Moment hierarchy for a Kitaev–Heisenberg-type model on a three-coordinated hexagonal net, K = (−1, −1), J = −0.3

Spins 1/2 with Pauli matrices σ = (X, Y, Z) sit on an infinite three-coordinated hexagonal net. Its 3D cell has twelve sites (A1 to A12), and A12(1,0,−1) is A12 shifted by (1,0,−1) cells. Each cell's 18 bonds form two symmetry classes:
class 1, K₁ = −1: x-bonds A1–A2, A3–A4, A5–A11, A6–A7, A8–A9, A10–A12(1,0,−1) (making dimers)
class 2, K₂ = −1: y-bonds A1–A6, A2–A7(−1,0,−1), A3–A11(0,1,1), A4–A5, A8–A12(1,1,−1), A9–A10(−1,0,1); z-bonds A1–A4(−1,−1,−1), A2–A3, A5–A10, A6–A9(0,−1,1), A7–A8, A11–A12 (making chains)
H = Σ K σᵞᵢσᵞⱼ + J Σ σᵢ·σⱼ counts each bond once, with J = −0.3. Here γ is the bond's own axis. Bound the ground-state energy per site, e.

Bounds and proved ranges are rounded outwards (lower ends down, upper ends up), and a tiny safety margin can shift even round values. Gaps and percentages come from the printed numbers.

Let k₁, k₂ be the means of ⟨σᵞσᵞ⟩ over each class and c₁, c₂ those of ⟨σ·σ⟩ over each class. Then e = −0.5 k₁ − k₂ − 0.15 c₁ − 0.3 c₂. A symmetry that permutes the bonds' axes permutes X, Y and Z with them, by a rotation that includes time reversal if the permutation is odd. One bond is diagonal in Bell states, with levels 1.9, 0.7, −1.3, −1.3. Term by term, e ≥ −(3/2) × 1.3 = −1.9500.

Any state bounds e from above. These repeat a unit along the given cell vectors, perhaps with commuting or disjoint gates on top, so that interval arithmetic can evaluate them on the infinite lattice.
optimized unit | repeated by | e ≤
twelve unentangled spins | (1,0,0) (0,1,0) (0,0,1) | −0.95 + 10⁻⁶
twelve spins with 18 commuting gates exp(−iθSᶻSᶻ), one a bond, in local axes | (1,0,0) (0,1,0) (0,0,1) | −1.0975
one 16-site and one 8-site cluster | (1,0,0) (0,1,0) (0,0,2) | −1.0533
one 16-site and one 8-site cluster joined by five 4-site gates | (1,0,0) (0,1,0) (0,0,2) | −1.0985

The matrix ⟨P†Q⟩ over any list of operators is positive semidefinite in every state. A ground state averaged over symmetries keeps its energy, so entries can be equated under translations and 24 point operations, and many vanish or coincide by spin symmetries and time reversal. Optimizing over the remaining entries, or moments, is a semidefinite program, whose dual certificate is verified in interval arithmetic. The list is centred on A1, with 1 included, and reach is the sum of an operator's sites' distances from the centre, in bonds. For example, with A1, A2, A6, A4(−1,−1,−1) as sites 0 to 3, the matrix's real part includes
P \ Q | X₀ | X₁ | X₂ | iZ₀Y₂ | iZ₀Y₃
X₀ | 1 | k₁ | ⟨X₀X₂⟩ | k₂ | ⟨Y₀Y₃⟩
X₁ | k₁ | 1 | ⟨X₁X₂⟩ | 0 | 0
X₂ | ⟨X₀X₂⟩ | ⟨X₁X₂⟩ | 1 | −⟨Y₀Y₃⟩ | 0
iZ₀Y₂ | k₂ | 0 | −⟨Y₀Y₃⟩ | 1 | ⟨Y₂Y₃⟩
iZ₀Y₃ | ⟨Y₀Y₃⟩ | 0 | 0 | ⟨Y₂Y₃⟩ | 1

rung | operators added (how many) | moments | e ≥ | relative gap to −1.0985 | uncertified k₁, k₂, c₁, c₂ | seconds
1 | X, Y, Z to reach 1 (12); H's own bond strings to reach 1 (9) | 10 | −1.2842 | 17% | 0.58, 0.58, 0.94, 0.94 | <0.1
2 | X, Y, Z to reach 3 (66); H's own bond strings to reach 3 (27) | 252 | −1.2842 | 17% | 0.58, 0.58, 0.94, 0.94 | <0.1
3 | other Pauli strings on bonds to reach 3 (54) | 372 | −1.2055 | 9.7% | 0.54, 0.54, 0.87, 0.87 | 0.1
4 | products of spins two steps apart to reach 2 (81) | 761 | −1.1819 | 7.6% | 0.54, 0.54, 0.82, 0.82 | 0.3
5 | three-spin products to reach 3 (243) | 1391 | −1.1523 | 4.9% | 0.52, 0.52, 0.84, 0.84 | 2
6 | X, Y, Z to reach 4 (138); H's own bond strings to reach 5 (63); other Pauli strings on bonds to reach 5 (126) | 4463 | −1.1465 | 4.4% | 0.51, 0.51, 0.84, 0.84 | 18
Three-spin products live on connected triples.

Starting from rung 5's −1.1523, each group of operators is either dropped or extended by one shell, and the extensions' gains were used to choose rung 6:
operators | e ≥ if dropped | next reach (how many) | moments | e ≥ if extended
X, Y, Z | −1.1533 | 4 (138) | 3035 | −1.1518
H's own bond strings | −1.1523 | 5 (63) | 2003 | −1.1508
other Pauli strings on bonds | −1.1533 | 5 (126) | 2207 | −1.1469
products of spins two steps apart | −1.1538 | not run | – | –
three-spin products | −1.1819 | 5 (324) | 3184 | −1.1512
Dropping three-spin products costs most, 0.0296 or 55% of that rung's gap. Of the extensions that were run, that of other Pauli strings on bonds gains most, 0.0054 or 10% of that rung's gap. Adding other Pauli strings on bonds gained 0.0787 at first, but only 0.001 of that is lost by dropping them now.

Rung 6 raises the −1.9500 found by hand to −1.1465, with a separate certificate that isn't printed. So −1.1465 ≤ e ≤ −1.0985, which is 0.1485 to 0.1965 below the unentangled state's −0.95. Diagonalizing 12 sites with periods (1,0,0) (0,1,0) (0,0,1) gives an uncertified −1.1438. Minimizing and maximizing a mean under rung 5 and e ≤ −1.0985 bounds it too.
symmetry-averaged mean | rung 6, uncertified | best trial state | proved range
k₁ | 0.512 | 0.821 | 0.103 to 0.918
k₂ | 0.512 | 0.291 | 0.213 to 0.649
c₁ | 0.840 | 0.840 | not run
c₂ | 0.840 | 0.904 | 0.547 to 0.978

At other values of J, rung 5 and a state with commuting gates, its repeating unit and angles chosen afresh for each row, give these bounds, beside the rung's uncertified means:
J | e ≥ | e ≤ | relative gap | k₁ | k₂ | c₁ | c₂
−0.9 | −1.9707 | −1.9374 | 1.7% | 0.46 | 0.46 | 0.95 | 0.95
−0.7 | −1.6893 | −1.6513 | 2.3% | 0.48 | 0.48 | 0.93 | 0.93
−0.5 | −1.4146 | −1.3702 | 3.2% | 0.49 | 0.49 | 0.90 | 0.90
−0.1 | −0.9159 | −0.8397 | 9.1% | 0.54 | 0.54 | 0.71 | 0.71
0.1 | −0.7545 | −0.6966 | 8.3% | 0.54 | 0.54 | 0.34 | 0.34
0.5 | −0.7501 | −0.7499 | 0.027% | 0.32 | 0.34 | −0.36 | −0.32